First hole band in a continuum model of twisted bilayer MoTe₂ at 2°, with a 20 meV bias

Take a moiré period of 10.1 nm and a mass of 0.6 mₑ, rounded so that a wave p = (h, j), in reciprocal vectors 60° apart, costs 33|p|² = 33(h² + hj + j²) meV. Summing over g = (1, 0), (−1, 1), (0, −1), and with illustrative couplings, one valley's holes see −22 Σ cos(g·r + 108°) + 10 in layer 1 and −22 Σ cos(g·r − 108°) − 10 in layer 2. Tunnelling out of layer 2 multiplies by −24 Σ exp(iq·r), over q = (−1/3, −1/3), (2/3, −1/3), (−1/3, 2/3). Bloch vector k has p = k + G + K in layer 1 and k + G − K in layer 2, with K = (1/3, 1/3). G is any reciprocal vector. With bands E₁(k) ≤ E₂(k) ≤ …, bound the first one's width W and the gap Δ = min E₂ − max E₁, and test whether the band is topological.

Bounds not marked as approximate are rounded outwards (lower ones down, upper ones up), scaled squared distances up and margins down. Percentages and bounds on W and Δ come from the printed numbers.

The potential is at least −74.6 and the tunnelling at most 72 in norm, so H ≥ 33|p|² − 146.6. Using that on the waves beyond a cutoff, in the Schur complement, gives a lower matrix to set against Ritz's. At Γ and ±K, combine each wave with its turns by 120°, which takes (1, 0) to (−1, 1), and by 240°, weighted by 1, ωᵐ and ω²ᵐ, with ω = exp(2πi/3). H conserves this rotation index m, and the waves with |p|² ≤ 1/3 give these small matrices:

k | m | layer: diagonal entry | size of coupling | lowest level ≤ | with more waves
Γ | 0 | 1: 11 + 10 − 22 cos 108° ≈ 27.80; 2: 11 − 10 − 22 cos 108° ≈ 7.80 | 48 | −31.23 | [−36.04, −36.03]
Γ | 1 | 1: 11 + 10 − 22 cos 228° ≈ 35.721; 2: 11 − 10 − 22 cos 228° ≈ 15.721 | 24 | −0.27 | [−24.15, −24.14]
Γ | 2 | 1: 11 + 10 − 22 cos 348° ≈ −0.519; 2: 11 − 10 − 22 cos 348° ≈ −20.519 | 24 | −36.51 | [−40.86, −40.85]
K | 0 | 1: 11 + 10 − 22 cos 108° ≈ 27.80; 2: −10 | 24√3 | −36.76 | [−45.28, −45.27]
K | 1 | 1: 11 + 10 − 22 cos 348° ≈ −0.519 | – | −0.51 | [−24.99, −24.98]
K | 2 | 1: 11 + 10 − 22 cos 228° ≈ 35.721 | – | 35.73 | [−19.17, −19.16]
−K | 0 | 1: 10; 2: 11 − 10 − 22 cos 108° ≈ 7.80 | 24√3 | −32.68 | [−39.66, −39.65]
−K | 1 | 2: 11 − 10 − 22 cos 348° ≈ −20.519 | – | −20.51 | [−39.64, −39.63]
−K | 2 | 2: 11 − 10 − 22 cos 228° ≈ 15.721 | – | 15.73 | [−20.69, −20.68]

In the whole zone |k| ≤ 1/√3, and one lower matrix serves for all levels below −23 if the omitted waves lie higher:

waves | omitted waves at least | upper − lower for E₁ and E₂ at the corners
24 | 33(√(13/3) − 1/√3)² − 146.6 ≈ −72 | no bound
42 | 33(√(19/3) − 1/√3)² − 146.6 ≈ −22 | up to about 2995
72 | 33(√(31/3) − 1/√3)² − 146.6 ≈ 83 | up to about 0.0033

The rotations and a mirror with complex conjugation leave 1/6 of the zone, a triangle with corners Γ = (0, 0), K′ = (2/3, −1/3) and K = (1/3, 1/3) (K′ is equivalent to −K). Cut it into cells, and let μ ≤ E₁ be the lower matrix's least eigenvalue. For any point c, μ − 33|k − c|² is concave in k, so its least value at the corners bounds the whole cell. With rounded entries, four triangles give E₁ ≥ −45.98:

corners | μ there | c | 33 × squared distance to c | least difference
Γ, (1/3, −1/6), (1/6, 1/6) | −40.86, −41.82, −43.59 | (0.2, 0.11) | 2.45, 1.90, 0.09 | −43.72
(1/6, 1/6), (1/3, −1/6), K | −43.59, −41.82, −45.28 | (0.33, 0.19) | 1.03, 4.16, 0.70 | −45.98
(1/3, −1/6), (1/2, 0), K | −41.82, −43.62, −45.28 | (0.33, 0.19) | 4.16, 1.08, 0.70 | −45.98
(1/3, −1/6), K′, (1/2, 0) | −41.82, −39.66, −43.62 | (0.47, −0.03) | 1.85, 2.35, 0.09 | −43.71

From above, freeze each cell's lowest state at its centre. Its energy is convex in k, so the corners prove E₁ ≤ −39.11:

corners | frozen state's energy there
Γ, (1/3, −1/6), (1/6, 1/6) | −39.45, −40.91, −42.41
(1/6, 1/6), (1/3, −1/6), K | −43.44, −39.50, −44.31
(1/3, −1/6), (1/2, 0), K | −39.51, −43.48, −44.30
(1/3, −1/6), K′, (1/2, 0) | −40.88, −39.11, −42.60

E₂ is bounded from below like E₁, after adding to the lower matrix a large multiple of the projector on the centre's lowest state, which has rank one. Conversely, E₁ ≤ −45.271 at K, E₁ ≥ −39.656 at −K and E₂ ≤ −39.638 at −K, so Δ ≤ 0.018 and W ≥ 5.615. The slack is the distance to that, as a share of it. Now bisect the worst cell repeatedly, each half keeping its parent's bound if that is better. Here the corner values and distances aren't rounded.

triangles, at most | min E₁ ≥ | max E₁ ≤ | min E₂ ≥ | W ≤ | slack | time
4 | −45.97 | −39.11 | −39.65 | 6.86 | 22% | 0.2 s
16 | −45.278 | −39.645 | −39.650 | 5.633 | 0.32% | 0.5 s

So 5.615 ≤ W ≤ 5.633 and −0.005 ≤ Δ ≤ 0.018 meV. No gap is proved, so these bounds don't show that band 1 is separate, or decide its Chern number.

As the bias (half of which is added to layer 1, and half taken from the last layer) varies from its 20 meV, these are the lowest state's m and the least margin by which it lies below the next:

bias | Γ | K | −K
0 | 2, by 1.5 | 0, by 9.2 | 0, by 9.2
5 | 2, by 1.8 | 0, by 11 | 0, by 6.7
15 | 2, by 3.6 | 0, by 17 | 0, by 2.1
40 | 2, by 9.7 | 0, by 23 | 1, by 6.9
80 | 2, by 17 | 0, by 29 | 1, by 15

So bands 1 and 2 touch at −K between 15 and 40.